Weighted cluster bounds for the t–Jz model on a chain with triangles and four sites per cell at n = 1/2

Spin-½ electrons move on an infinite one-dimensional lattice with sites A, B, C and D in each cell, and the operators c are projected so that no site is doubly occupied. Each cell's bonds, with the far end's cell offset in brackets, are of three types:
  α: A–B, A–D
  β: B–D
  γ: C–D, B–C(1)
Coordination numbers are 2 for A and C, and 3 for B and D.

  H = Σ_bonds [−t T_ij + Jz(Sᶻ_i Sᶻ_j − (1/4) n_i n_j)],

with T_ij = Σ_σ (c†_iσ c_jσ + h.c.), n_i = n_i↑ + n_i↓ and S_i the spin at i. Here t = 1 and Jz = 1. There are n = 1/2 electrons per site, or 2 per cell, with any magnetization, and e is the ground-state energy per site. How well do clusters of 2 to 9 sites bound e from below?

Bounds are rounded outwards (lower ones down, upper ones up). Unless stated otherwise, gaps and percentages come from the printed numbers.

Single bonds. First write H as a sum of two-site operators h.
  α, 2 per cell (1 = A, 2 = B): h = −T_12 + Sᶻ_1 Sᶻ_2 − 0.25 n_1 n_2. With N = 0 to 2 electrons the lowest levels are 0, −1 and −0.5.
  β, 1 per cell (1 = B, 2 = D): the same h as α.
  γ, 2 per cell (1 = C, 2 = D): the same h as α.
The minima add, so e ≥ [2 × (−1) − 1 + 2 × (−1)]/4 = −1.2500.

Upper bounds come from trial states. Uncorrelated sites, filled at random, have energy −5/64. A Fermi sea with one fixed spin direction on each site (a net spin of 0.25 per site) gives e ≤ −0.74832. Matrix-product states of bond dimension 16, 40 and 100 give e ≤ −0.85418, −0.85437 and −0.85438. A gap is the distance from a lower bound to −0.85438, relative to the energy −5/64 + 0.85438 ≈ 0.77626 gained over the uncorrelated sites.

Anderson's clusters. Averaging a ground state over the lattice's symmetries keeps its energy and gives equivalent terms equal means. The equivalent sites are B ~ D. So if a cluster operator h has the same total coefficient, for each type of term, as one cell of H − μ Σ n_i, then 4e − 2μ = ⟨h⟩, which is at least the lowest level λ of h over all sectors of particle number and Sᶻ. Each bound has its own best μ, and a cluster's means refer to a mixture of the lowest states of h with the right density. Several clusters (I, II, …) may share h, and then their λ add. In equal sharing, each of them counts once for every symmetric copy that it has per cell. The table gives the lower bound on e when each total is shared equally, and when the shares are optimized. Sites are named by position, so B1 is site B of cell 1.
row | sites | shape | bonds | largest sector | equal weights | optimized | gap | seconds
(a) | A0 B0 D0; A0 B0 C1 | triangle; path | 2α 1β; 1α 1γ | 6 | −0.99543 | −0.97335 | 15% | 0.1
(b) | A0 B0 D0; B0 C1 D1 | triangle; path | 2α 1β; 2γ | 6 | −0.96873 | −0.95035 | 12% | 0.1
(c) | A0 B0 C0 D0 | triangle, one dangling site | 2α 1β 1γ | 12 | −0.97477 | −0.94466 | 12% | 0.1
(d) | A0 B0 C0 D0 C1 | triangle, two dangling sites | 2α 1β 2γ | 30 | −0.88459 | −0.88459 | 3.9% | <0.1
(e) | A0 B0 D0 A1 C1 D1 | triangle, three dangling sites | 3α 1β 2γ | 90 | −0.91221 | −0.88836 | 4.4% | 0.4
(f) | A0 B0 C0 D0 C1 D1 | triangle, three dangling sites | 2α 1β 3γ | 90 | −0.91186 | −0.87966 | 3.3% | 0.5
(g) | A0 B0 D0 A1 B1 C1 D1 | two triangles | 4α 2β 2γ | 210 | −0.88544 | −0.87150 | 2.2% | 0.5
(h) | A0 B0 C0 D0 A1 B1 C1 D1 | two triangles, one dangling site | 4α 2β 3γ | 560 | −0.89475 | −0.87086 | 2.1% | 3
(i) | A0 B0 C0 D0 A1 B1 C1 D1 C2 | two triangles, two dangling sites | 4α 2β 4γ | 1680 | −0.87267 | −0.86246 | 1.0% | 3
With equal weights (c), (e), (f), (g) and (h) each lose to some smaller cluster. Optimized, (g) with 7 sites beats every equal-weight row.

Number the sites as listed, from 1. Row (a) has bonds α 12 13, β 23 in I and α 12, γ 23 in II. Its optimized weights, at μ = −0.57, round to
  h on I = −0.39(T_12 + T_13)/2 − T_23 + 0.64(Sᶻ_1 Sᶻ_2 + Sᶻ_1 Sᶻ_3)/2 + Sᶻ_2 Sᶻ_3 + 1.2(n_1 n_2 + n_1 n_3)/2 − 0.25 n_2 n_3 − 0.49 n_1 − 0.15(n_2 + n_3)/2.
  h on II = −1.61 T_12 − 2 T_23 + 1.36 Sᶻ_1 Sᶻ_2 + 2 Sᶻ_2 Sᶻ_3 − 1.7 n_1 n_2 − 0.5 n_2 n_3 + 1.06 n_1 + 1.29 n_2 + 0.57 n_3.
With 0, 1, 2, … electrons the lowest levels are about 0.00, −1.185, −1.187, 0.06 on I; 0.00, −1.568, −1.568, −0.12 on II. The proved minima give e ≥ [−1.18670 − 1.56782 − 0.57 × 2]/4 = −0.97363. A separate certificate, not shown, has less rounded coefficients, and its own minima over all particle numbers give −0.97335.

Row (e) has bonds α 12 13 46, β 23, γ 25 56. Its optimized weights, at μ = −0.53, round to
  h = −1.5 T_12 + 0.02 T_13 − 0.52 T_46 − T_23 − 1.28 T_25 − 0.72 T_56 + 1.37 Sᶻ_1 Sᶻ_2 − 1.51 Sᶻ_1 Sᶻ_3 + 2.14 Sᶻ_4 Sᶻ_6 + Sᶻ_2 Sᶻ_3 + 0.8 Sᶻ_2 Sᶻ_5 + 1.2 Sᶻ_5 Sᶻ_6 − 0.57 n_1 n_2 + 0.7 n_1 n_3 − 0.63 n_4 n_6 − 0.25 n_2 n_3 − 0.29 n_2 n_5 − 0.21 n_5 n_6 − 0.07 n_1 + 0.6 n_4 + 0.68 n_2 − 0.33 n_3 + 0.71 n_6 + 0.53 n_5.
The levels are about 0.00, −1.90, −2.487, −2.493, −2.499, −2.38, −1.14. The proved minimum gives e ≥ [−2.49926 − 0.53 × 2]/4 ≥ −0.88982. A separate certificate with less rounded coefficients gives −0.88836.

Row (f) has bonds α 12 14, β 24, γ 25 34 56. Its optimized weights, at μ = −0.44, round to
  h = −1.14 T_12 − 0.86 T_14 − T_24 − 0.96 T_25 − 0.7 T_34 − 0.34 T_56 + 1.55 Sᶻ_1 Sᶻ_2 + 0.45 Sᶻ_1 Sᶻ_4 + Sᶻ_2 Sᶻ_4 + 0.76 Sᶻ_2 Sᶻ_5 + 0.44 Sᶻ_3 Sᶻ_4 + 0.8 Sᶻ_5 Sᶻ_6 − 0.27 n_1 n_2 − 0.23 n_1 n_4 − 0.25 n_2 n_4 + 0.01 n_2 n_5 − 0.07 n_3 n_4 − 0.44 n_5 n_6 + 0.44 n_1 + 0.34 n_2 + 0.24 n_4 + 0.3 n_6 + 0.06 n_3 + 0.38 n_5.
The levels are about 0.00, −1.90, −2.626, −2.639, −2.57, −2.02, −0.52. The proved minimum gives e ≥ [−2.63868 − 0.44 × 2]/4 = −0.87967. A separate certificate with less rounded coefficients gives −0.87966.

Row (i) has bonds α 12 14 56 58, β 24 68, γ 27 34 69 78. In its certificate, at μ = −0.41, h is the sum over rows of the coefficient times the average of the operators.
operators | equal share | mean at equal shares (uncertified) | optimized coefficient, rounded
T_ij on α bonds, total −2:
  T_12, T_58 | 1/2 | 0.66 | −1.48
  T_14, T_56 | 1/2 | 0.62 | −0.52
T_ij on γ bonds, total −2:
  T_27, T_78 | 1/2 | 0.55 | −1.52
  T_34, T_69 | 1/2 | 0.69 | −0.48
Sᶻ_i Sᶻ_j on α bonds, total 2:
  Sᶻ_1 Sᶻ_2, Sᶻ_5 Sᶻ_8 | 1/2 | −0.04 | 2.06
  Sᶻ_1 Sᶻ_4, Sᶻ_5 Sᶻ_6 | 1/2 | −0.05 | −0.06
n_i n_j on α bonds, total −0.5:
  n_1 n_2, n_5 n_8 | 1/2 | 0.17 | −0.65
  n_1 n_4, n_5 n_6 | 1/2 | 0.19 | 0.15
Sᶻ_i Sᶻ_j on γ bonds, total 2:
  Sᶻ_2 Sᶻ_7, Sᶻ_7 Sᶻ_8 | 1/2 | −0.03 | 1.57
  Sᶻ_3 Sᶻ_4, Sᶻ_6 Sᶻ_9 | 1/2 | −0.03 | 0.43
n_i n_j on γ bonds, total −0.5:
  n_2 n_7, n_7 n_8 | 1/2 | 0.21 | −0.32
  n_3 n_4, n_6 n_9 | 1/2 | 0.12 | −0.18
n_i on B and D, total 0.82:
  n_2, n_8 | 1/2 | 0.54 | 0.76
  n_4, n_6 | 1/2 | 0.54 | 0.06
n_i on C, total 0.41:
  n_3, n_9 | 2/3 | 0.41 | 0.06
  n_7 | 1/3 | 0.51 | 0.35
The terms that leave no choice add −(T_24 + T_68)/2 + (Sᶻ_2 Sᶻ_4 + Sᶻ_6 Sᶻ_8)/2 − 0.25(n_2 n_4 + n_6 n_8)/2 + 0.41(n_1 + n_5)/2.
The levels are about 0.00, −1.16, −2.03, −2.42, −2.629, −2.630, −2.55, −2.15, −1.63, −0.89. The proved minimum gives e ≥ [−2.63036 − 0.41 × 2]/4 = −0.86259. A separate certificate with less rounded coefficients gives −0.86246. Equal weights let ⟨T_34⟩ exceed ⟨T_27⟩ by 0.14, and the optimum brings both to about 0.59.

Reweighting (i) gains 0.01021, or 56% of its gap at equal weights. By the unrounded bounds of separate runs, reweighting only T_ij gives 66% of that gain, only n_i n_j gives 30%, only n_i gives 10% and only Sᶻ_i Sᶻ_j gives 7%. Reweighting all but T_ij gives 56%, all but n_i n_j gives 99%, all but n_i gives 94% and all but Sᶻ_i Sᶻ_j gives 90%.

The gap 0.00808 of (i) splits among the terms of H by the difference of their uncertified means:
term | coefficient per site | mean in the bound | in the best trial state | part of the gap
T_ij on α bonds | −0.5 | 0.64783 | 0.65124 | −0.00171
T_ij on β bonds | −0.25 | 0.55778 | 0.56531 | −0.00188
T_ij on γ bonds | −0.5 | 0.58862 | 0.56589 | 0.01137
Sᶻ_i Sᶻ_j on α bonds | 0.5 | −0.04156 | −0.04338 | −0.00091
n_i n_j on α bonds | −0.125 | 0.17424 | 0.18219 | −0.00099
Sᶻ_i Sᶻ_j on β bonds | 0.25 | −0.05239 | −0.05652 | −0.00103
n_i n_j on β bonds | −0.0625 | 0.23804 | 0.24636 | −0.00052
Sᶻ_i Sᶻ_j on γ bonds | 0.5 | −0.02640 | −0.02020 | 0.00310
n_i n_j on γ bonds | −0.125 | 0.16842 | 0.16321 | 0.00065

Result: −0.86246 ≤ e ≤ −0.85438, a gap of 1.0%. The lower bound comes from the separate certificate for row (i). The best mean-field energy found, −0.74832, is too high by 0.10606 to 0.11414.